An electron in a fourfold-symmetric island with 10 facets

In nm, the crystal is cut out by z ≥ 0, z ≤ 1, x + y ≤ 3 and x + z ≤ 2, with their images under x → −x, y → −y and x ↔ y. Bound the lowest eigenvalue λ of the continuum −∇² with hard walls, and the confinement energy 38.1λ/m meV for an effective mass of m = 0.25 electron masses.

Bounds are rounded outwards (lower ones down, upper ones up). Gaps, percentages and energies in meV come from the printed bounds.

facet | copies | corners | area | distance from (0, 0, 1/2) | copies×area/distance
z = 0 | 1 | (−2, −1, 0), (−1, −2, 0), (1, −2, 0), (2, −1, 0), (2, 1, 0), (1, 2, 0), (−1, 2, 0), (−2, 1, 0) | 14 | 1/2 | 28
z = 1 | 1 | (−1, −1, 1), (1, −1, 1), (1, 1, 1), (−1, 1, 1) | 4 | 1/2 | 8
x + y = 3 | 4 | (2, 1, 0), (1, 2, 0), (3/2, 3/2, 1/2) | √2/4 | 3√2/2 | 2/3
x + z = 2 | 4 | (2, −1, 0), (2, 1, 0), (3/2, 3/2, 1/2), (1, 1, 1), (1, −1, 1), (3/2, −3/2, 1/2) | 5√2/2 | 3√2/4 | 40/3

The volume is 7/3 + 2/3 + 1 + 5 = 9, and a ball of that volume has a lower level (Faber–Krahn), so λ ≥ 5.927. A trial state that is constant on scaled copies of the surface gives λ ≤ π²Σ(area/distance)/(3×volume) ≈ π²×50.000/(3×9.0000), at most 18.28.

The section at height z has the area S = 14 − 8z − 4z² for 0 ≤ z ≤ 1/2 and 16 − 16z + 4z² for 1/2 ≤ z ≤ 1. By Faber–Krahn in the plane it costs at least V = (2.4048255…)²π/S, so the lowest level of −f″ + Vf is a lower bound. With each slab's least V, integrate −f″ + Vf = 11.9f downwards from f(1) = 0:

down to z | largest S | V ≥ | −f′/f
0.95 | 4.410 | 4.11 | 19.9
0.9 | 4.840 | 3.75 | 9.73
0.85 | 5.290 | 3.43 | 6.24
0.8 | 5.760 | 3.15 | 4.41
0.75 | 6.250 | 2.90 | 3.24
0.7 | 6.760 | 2.68 | 2.39
0.65 | 7.290 | 2.49 | 1.71
0.6 | 7.840 | 2.31 | 1.13
0.55 | 8.410 | 2.16 | 0.601
0.5 | 9.000 | 2.01 | 0.10
0.45 | 9.590 | 1.89 | −0.403
0.4 | 10.16 | 1.78 | −0.932
0.35 | 10.71 | 1.69 | −1.52
0.3 | 11.24 | 1.61 | −2.21
0.25 | 11.75 | 1.54 | −3.07
0.2 | 12.24 | 1.48 | −4.26
0.15 | 12.71 | 1.42 | −6.09
0.1 | 13.16 | 1.38 | −9.56
0.05 | 13.59 | 1.33 | −19.5
0 | 14.00 | 1.29 | −1204

With no node, λ ≥ 11.9. Among states even under x → −x and y → −y, Liu's Crouzeix–Raviart bound (9026 faces) puts the first two levels above 10.8 and 17.6. Given the second, Lehmann–Goerisch turns each Ritz upper bound into a lower one, here with polynomials on 84 tetrahedra:

degree | functions | lower | upper | gap/upper | time
2 | 97 | 11.8 | 12.9 | 8.5% | 20 ms
3 | 342 | 12.543 | 12.579 | 0.29% | 40 ms
4 | 830 | 12.5660 | 12.5701 | 0.033% | 0.1 s
6 | 2871 | 12.56869 | 12.56924 | 0.0044% | 0.8 s

With 12.56869 ≤ λ ≤ 12.56924, the energy is 1915.46 to 1915.56 meV, of which Faber–Krahn proves 47% and the slices 95%. The lowest level that is odd under x → −x lies in [16.505, 16.522], by the same method, so it is 599.8 to 602.5 meV higher.